Thermal magnetization of the spin-½ Heisenberg antiferromagnet in a field on the hexagonal diamond lattice at T = 6

The infinite hexagonal diamond lattice has sites A, B, C and D in each cell (x,y,z). The bonds are A–B, A–B(−1,0,0), A–B(0,−1,0), A–D(0,0,−1), B–C, C–D, C–D(1,0,0), C–D(0,1,0) and their translates, where a bare letter means cell 0. Each site has Pauli matrices σ = (X, Y, Z), and H is the sum of σᵢ·σⱼ over bonds and −2 Zᵢ over sites. Bound ⟨Z₁⟩, where spin 1 is on A, in any equilibrium state at temperature T = 6 that has all of H's symmetries.

Bounds are rounded outwards (lower ones down, upper ones up), unless marked "about". Gaps come from the printed numbers.

In equilibrium no local operator a can lower the free energy, which gives the energy–entropy balance ⟨a†[H,a]⟩/T ≥ ⟨a†a⟩ ln(⟨a†a⟩/⟨aa†⟩). The right side is convex, and so at least its tangent (1 + t)⟨a†a⟩ − c⟨aa†⟩ whenever c ≥ eᵗ.

Number the nearby sites 2 = B, 3 = B(−1,0,0), 4 = B(0,−1,0), 5 = D(0,0,−1), 6 = A(1,0,0), 7 = A(0,1,0), 8 = C. Then [H, X₁] = −2iZ₁Y₂ + 2iY₁Z₂ − 2iZ₁Y₃ + 2iY₁Z₃ − 2iZ₁Y₄ + 2iY₁Z₄ − 2iZ₁Y₅ + 2iY₁Z₅ − 4iY₁ and [H, Z₁] = −2iY₁X₂ + 2iX₁Y₂ − 2iY₁X₃ + 2iX₁Y₃ − 2iY₁X₄ + 2iX₁Y₄ − 2iY₁X₅ + 2iX₁Y₅, and so on. Symmetry, with complex conjugation, reduces the averages needed below to m₁ = ⟨Z₁⟩, m₂ = ⟨X₁X₂⟩, m₃ = ⟨Z₁Z₂⟩, m₄ = ⟨X₁X₅⟩ and m₅ = ⟨Z₁Z₅⟩. Each inequality is scaled to whole numbers.

For a lower bound:
a = X₂ + iY₂ has ⟨a†a⟩ = 2 − 2m₁, ⟨aa†⟩ = 2 + 2m₁ and ⟨a†[H,a]⟩ = −8 + 24m₁ − 12m₂ − 12m₃ − 4m₄ − 4m₅, and with t = 1/2, c = 5/3 gives −3 + 31m₁ − 6m₂ − 6m₃ − 2m₄ − 2m₅ ≥ 0.
The positive operator (1 + X₁X₃)(1 + Y₁Y₃) gives 1 + 2m₂ − m₃ ≥ 0.
The positive operator (1 + Z₃)(1 + Z₁) gives 1 + 2m₁ + m₃ ≥ 0.
The positive operator (1 + Z₅)(1 + Z₁) gives 1 + 2m₁ + m₅ ≥ 0.
Added with weights 1, 3, 8, 2, these make 10 + 51m₁ − m₃ − 2m₄ ≥ 0. As no m exceeds 1 in size, m₁ ≥ −13/51, about −0.255.

For an upper bound:
a = X₂ − iY₂ has ⟨a†a⟩ = 2 + 2m₁, ⟨aa†⟩ = 2 − 2m₁ and ⟨a†[H,a]⟩ = 8 − 8m₁ − 12m₂ − 12m₃ − 4m₄ − 4m₅, and with t = 1, c = 11/4 gives 17 − 65m₁ − 12m₂ − 12m₃ − 4m₄ − 4m₅ ≥ 0.
The positive operator (1 + X₁X₃)(1 + Y₁Y₃) gives 1 + 2m₂ − m₃ ≥ 0.
The positive operator (1 − Z₃)(1 − Z₁) gives 1 − 2m₁ + m₃ ≥ 0.
The positive operator (1 − Z₅)(1 − Z₁) gives 1 − 2m₁ + m₅ ≥ 0.
Added with weights 1, 6, 17, 4, these make 44 − 107m₁ − m₃ − 4m₄ ≥ 0. As no m exceeds 1 in size, m₁ ≤ 49/107, about 0.458.

Imposing this for every a on k connected sites, at 12 equally spaced t up to ±1.375, with stationarity and positive density matrices on k + 1 sites, is a semidefinite program. Gaps are relative to the last interval's midpoint, 0.167.
k | shapes of k sites | unknown averages | m₁ ≥ | m₁ ≤ | gap | time
1 | 1 | 5 | −0.236 | 0.432 | 400% | 0.09 s
2 | 2 | 16 | −0.004 | 0.309 | 187% | 0.3 s
3 | 2 | 130 | 0.050 | 0.283 | 140% | 4 s

At k = 3, the range is [−1.000, 1.000] without the balance inequalities, [−0.063, 0.440] with only the negative t, [0.048, 0.283] with only the positive t, and [0.046, 0.289] with four t up to ±1.125. Leaving out stationarity changes neither end by as much as 0.001. At other temperatures, with the t spaced to suit, it is [0.060, 0.081] at T = 24, [0.082, 0.156] at T = 12, [−0.052, 0.426] at T = 3 and [−0.126, 0.506] at T = 3/2.